Is the CCSD density matrix that of any state? InH₃ with In–H at 2.5 Å, (6e, 7o)

The model geometry is planar D3h, with these bond lengths in Å: each In–H 1.73. From there In–H1, In–H2 and In–H3 are set to 2.5 Å, the pieces moving rigidly. H is the Coulomb Hamiltonian of 6 electrons in the 7 natural orbitals of a ¹A₁ CASSCF/def2-SVP (core potential on In) solution, with 9 inner orbitals (4 a₁, 1 a₂, 2 b₁, 2 b₂) kept full. This finite model is defined by its integrals in double precision, and its lower bounds say nothing about the continuum.

Orbitals (C2v labels; main atomic weights):
1 (a₁): σ(In–H); In 5s 74%, H 1s 25%
2 (a₁): σ(In–H1); H1 1s 44%, In 5p 32%
3 (b₂): σ(In–H2, In–H3); H2/H3 1s 67%, In 5p 32%
4 (a₁): σ*(In–H); H 1s 75%, In 5s 25%
5 (a₁): σ*(In–H1); In 5p 64%, H1 1s 22%
6 (b₂): σ*(In–H2, In–H3); In 5p 64%, H2/H3 1s 33%
7 (b₁): In 5pπ

The determinant Φ with occupations |2220000⟩ lies at −190.7137 hartree. E is H's lowest singlet eigenvalue, in millihartree (mEh) from there, and −E will be called the correlation energy. Which positivity conditions do the CCSD moments break, and does that take the CCSD energy below E?

Energy bounds are rounded outwards (lower ones down, upper ones up), and the Hartree–Fock, MP2, CCSD and CCSD(T) energies towards E. The bounds' gaps, and the percentages that follow, come from the printed numbers.

⟨H⟩ is linear in the one- and two-electron density matrices (the moments), so its minimum under conditions that every state obeys is a lower bound, here certified in interval arithmetic. The minimizing moments are called the optimum. With annihilators a, occupations n = a†a and their total N, ⟨B†B⟩ ≥ 0 for any linear combination B of monomials aa (D), a†a† (Q) or a†a (G). For aaa (T1) or a†aa (T2), the three-electron terms cancel in ⟨B†B + BB†⟩ ≥ 0. The moments are spin-invariant, and obey the sum rules ⟨X(N − 6)⟩ = ⟨XS_z⟩ = 0 for X = 1 or a†a.

Full CI (152 ¹A₁ functions) gives a state Ψ with the leading weights |2220000⟩ 0.772, |2022000⟩ 0.050, |2202000⟩ 0.050, |2111010⟩ 0.029, |1121100⟩ 0.015, |1211010⟩ 0.015. Ψ proves E ≤ −118.425 and is numerically exact, so a lower bound's gap to that is its own slack. MP2, CCSD (iterated from the CISD amplitudes) and CCSD(T) are floating-point values for the same H, on the restricted Hartree–Fock solution that Φ relaxes to. Its HOMO–LUMO gap is 0.34 hartree. In mEh from Φ, it lies at −4.058, MP2 at −62.740, CCSD at −113.715 and CCSD(T) at −116.695.

The CCSD moments are symmetrized matrix elements between its left (Λ) and right states. They obey the sum rules and give its energy, but since the two states differ, squares need not be positive. Like the optima, they are uncertified. In this selection, n with no arrow counts both spins, and S is an orbital's spin.
rounded mean of | Ψ | CCSD | DQG+T1+T2 | DQG
n₁ | 1.936 | 1.939 | 1.935 | 1.917
n₂, n₃ | 1.792 | 1.815 | 1.790 | 1.780
n₄ | 0.309 | 0.279 | 0.311 | 0.323
n₅, n₆ | 0.077 | 0.070 | 0.078 | 0.084
n₇ | 0.017 | 0.011 | 0.018 | 0.034
a†₄↑a†₄↓a₂↓a₂↑ | −0.203 | −0.197 | −0.203 | −0.222
a†₇↑a†₇↓a₁↓a₁↑ | −0.083 | −0.071 | −0.083 | −0.118
a†₅↑a†₅↓a₂↓a₂↑ | −0.074 | −0.072 | −0.075 | −0.085
S₄·S₅ | −0.032 | −0.031 | −0.032 | −0.038
S₂·S₃ | −0.024 | −0.023 | −0.024 | −0.027

An eigenvalue is the least value of a condition's mean square over B with coefficients of norm 1. For the CCSD moments:
condition | eigenvalue | its operator B
D | −0.00094 | 0.70 a₅↓a₅↑ + 0.70 a₆↓a₆↑ + …
Q | −0.00031 | 0.69 a†₁↑a†₃↓ − 0.69 a†₁↓a†₃↑ − 0.15 a†₂↑a†₃↓ + 0.15 a†₂↓a†₃↑ + …
G | −0.00069 | 0.64 a†₂↑a₅↓ + 0.64 a†₃↑a₆↓ + 0.41 a†₁↑a₄↓ + …
T1 | −0.00032 | 0.70 a₇↑a₂↓a₁↑ − 0.70 a₇↑a₂↑a₁↓ + …
T2 | −0.0029 | 0.41 n₅↓a₄↑ + 0.41 n₆↓a₄↑ + 0.39 n₄↓a₄↑ + 0.26 n₅↑a₄↑ + 0.26 n₆↑a₄↑ + …

CCSD violates D, for example on orbitals 2 [σ(In–H1)], 3 [σ(In–H2, In–H3)], 5 [σ*(In–H1)] and 6 [σ*(In–H2, In–H3)]. Take B₁ = a₃↑a₂↑ and B₂ = a₆↑a₅↑.
rounded mean of | Ψ | CCSD
B₁†B₁ = n₂↑n₃↑ | 0.799021 | 0.815186
B₂†B₂ = n₅↑n₆↑ | 0.001509 | 0.000123
B₁†B₂ = a†₂↑a†₃↑a₆↑a₅↑ | −0.009972 | −0.010484
In the last column the cross term's size exceeds the Cauchy–Schwarz limit √(0.815186×0.000123) = 0.010013. For B = B₁ + 66B₂, ⟨B†B⟩ = 0.815186 + 4356×0.000123 − 132×0.010484 = −0.032914, against 6.055921 in Ψ.

CCSD violates Q, for example on orbitals 1 [σ(In–H)], 2 [σ(In–H1)], 4 [σ*(In–H)] and 5 [σ*(In–H1)]. Take B₁ = a†₄↑a†₅↑, B₂ = a†₂↑a†₄↑ and B₃ = a†₁↑a†₂↑.
rounded mean of | Ψ | CCSD
B₁†B₁ = (1−n₄↑)(1−n₅↑) = 1 − n₄↑ − n₅↑ + n₄↑n₅↑ | 0.812119 | 0.825934
B₂†B₂ = (1−n₂↑)(1−n₄↑) = 1 − n₂↑ − n₄↑ + n₂↑n₄↑ | 0.028959 | 0.028529
B₃†B₃ = (1−n₁↑)(1−n₂↑) = 1 − n₁↑ − n₂↑ + n₁↑n₂↑ | 0.003438 | 0.000779
B₁†B₂ = (1 − n₄↑)a†₂↑a₅↑ | −0.000463 | 0.001871
B₁†B₃ = a₅↑a₄↑a†₁↑a†₂↑ = a†₁↑a†₂↑a₅↑a₄↑ | −0.025076 | −0.025143
B₂†B₃ = (1 − n₂↑)a†₁↑a₄↑ | 0.000413 | −0.001103
For B = B₁ + B₂ + 30B₃, the last column gives ⟨B†B⟩ = 0.825934 + 0.028529 + 900×0.000779 + 2×0.001871 − 60×0.025143 − 60×0.001103 = −0.015455, against 2.454572 in Ψ.

CCSD violates G, for example on orbitals 1 [σ(In–H)], 2 [σ(In–H1)], 4 [σ*(In–H)] and 5 [σ*(In–H1)]. Take B₁ = a†₅↑a₁↓, B₂ = a†₂↑a₄↓ and B₃ = a†₁↑a₅↓.
rounded mean of | Ψ | CCSD
B₁†B₁ = n₁↓(1−n₅↑) = n₁↓ − n₁↓n₅↑ | 0.93923 | 0.94353
B₂†B₂ = (1−n₂↑)n₄↓ = n₄↓ − n₂↑n₄↓ | 0.07709 | 0.06645
B₃†B₃ = (1−n₁↑)n₅↓ = n₅↓ − n₁↑n₅↓ | 0.00977 | 0.00917
B₁†B₂ = a†₁↓a₅↑a†₂↑a₄↓ = −a†₁↓a†₂↑a₅↑a₄↓ | 0.06707 | 0.06816
B₁†B₃ = a†₁↓a₅↑a†₁↑a₅↓ = −a†₁↑a†₁↓a₅↓a₅↑ | 0.04432 | 0.04679
B₂†B₃ = a†₄↓a₂↑a†₁↑a₅↓ = −a†₁↑a†₄↓a₅↓a₂↑ | 0.02329 | 0.02406
For B = B₁ + 11B₂ − 33B₃, the last column gives ⟨B†B⟩ = 0.94353 + 121×0.06645 + 1089×0.00917 + 22×0.06816 − 66×0.04679 − 726×0.02406 = −0.08607, against 2.54853 in Ψ.

CCSD violates T1, for example on orbitals 1 [σ(In–H)], 4 [σ*(In–H)], 5 [σ*(In–H1)], 6 [σ*(In–H2, In–H3)] and 7 [In 5pπ]. Take B₁ = a₇↑a₅↓a₅↑, B₂ = a₇↑a₆↓a₆↑, B₃ = a₇↑a₄↓a₄↑ and B₄ = a₇↑a₁↓a₁↑ (braces are anticommutators).
rounded mean of | Ψ | CCSD
{B₁†, B₁} = n₅↑n₅↓n₇↑ + (1−n₅↑)(1−n₅↓)(1−n₇↑) = 1 − n₅↑ − n₅↓ − n₇↑ + n₅↑n₅↓ + n₅↑n₇↑ + n₅↓n₇↑ | 0.92682 | 0.93431
{B₂†, B₂} = n₆↑n₆↓n₇↑ + (1−n₆↑)(1−n₆↓)(1−n₇↑) | 0.92682 | 0.93431
{B₃†, B₃} = n₄↑n₄↓n₇↑ + (1−n₄↑)(1−n₄↓)(1−n₇↑) | 0.79311 | 0.81042
{B₄†, B₄} = n₁↑n₁↓n₇↑ + (1−n₁↑)(1−n₁↓)(1−n₇↑) | 0.00574 | 0.00563
{B₁†, B₂} = [n₇↑ + (1−n₇↑)]a†₅↑a†₅↓a₆↓a₆↑ = a†₅↑a†₅↓a₆↓a₆↑ | 0.00424 | 0.00465
{B₁†, B₃} = [n₇↑ + (1−n₇↑)]a†₅↑a†₅↓a₄↓a₄↑ = a†₅↑a†₅↓a₄↓a₄↑ | 0.02022 | 0.02365
{B₁†, B₄} = [n₇↑ + (1−n₇↑)]a†₅↑a†₅↓a₁↓a₁↑ = a†₅↑a†₅↓a₁↓a₁↑ | −0.04432 | −0.04679
{B₂†, B₃} = [n₇↑ + (1−n₇↑)]a†₆↑a†₆↓a₄↓a₄↑ = a†₆↑a†₆↓a₄↓a₄↑ | 0.02022 | 0.02365
{B₂†, B₄} = [n₇↑ + (1−n₇↑)]a†₆↑a†₆↓a₁↓a₁↑ = a†₆↑a†₆↓a₁↓a₁↑ | −0.04432 | −0.04679
{B₃†, B₄} = [n₇↑ + (1−n₇↑)]a†₄↑a†₄↓a₁↓a₁↑ = a†₄↑a†₄↓a₁↓a₁↑ | −0.02740 | −0.03186
For B = 3B₁ + 3B₂ + 2B₃ + 56B₄, the last column gives ⟨B†B + BB†⟩ = 9×0.93431 + 9×0.93431 + 4×0.81042 + 3136×0.00563 + 18×0.00465 + 12×0.02365 − 336×0.04679 + 12×0.02365 − 336×0.04679 − 224×0.03186 = −0.21328, against 2.49680 in Ψ.

The lower bounds L are:
conditions | L | gap over −E | seconds
DQ | −246.641 | 108% | 0.1
DQG | −129.963 | 9.7% | 0.2
DQG+T1 | −123.287 | 4.1% | 0.4
DQG+T1+T2 | −118.829 | 0.34% | 1.7
Each comes with an identity ⟨H⟩ − L = a sum of squares, which holds for any moments that obey the sum rules. Split by condition, the certificates found give, in mEh:
certificate | moments | D | Q | G | T1 | T2 | rounding | ⟨H⟩ − L
DQ | Ψ | 47.497 | 80.718 | – | – | – | 0.001 | 128.216
DQ | CCSD | 48.562 | 84.364 | – | – | – | 0.000 | 132.926
DQG | Ψ | 2.851 | 1.510 | 7.176 | – | – | 0.001 | 11.538
DQG | CCSD | 4.747 | 3.017 | 8.483 | – | – | 0.001 | 16.248
DQG+T1 | Ψ | 0.525 | 0.213 | 1.433 | 2.691 | – | 0.000 | 4.862
DQG+T1 | CCSD | 1.565 | 0.281 | 3.861 | 3.863 | – | 0.002 | 9.572
DQG+T1+T2 | Ψ | 0.018 | 0.041 | 0.012 | 0.073 | 0.258 | 0.002 | 0.404
DQG+T1+T2 | CCSD | 0.175 | 0.394 | 0.100 | 0.244 | 4.200 | 0.001 | 5.114

CCSD is at least 4.710 mEh above E (about 4.0% of −E), although no state has its moments. CCSD(T) is at least 1.730 mEh above E (about 1.5% of −E). MP2 is at least 55.685 mEh above E (about 47% of −E).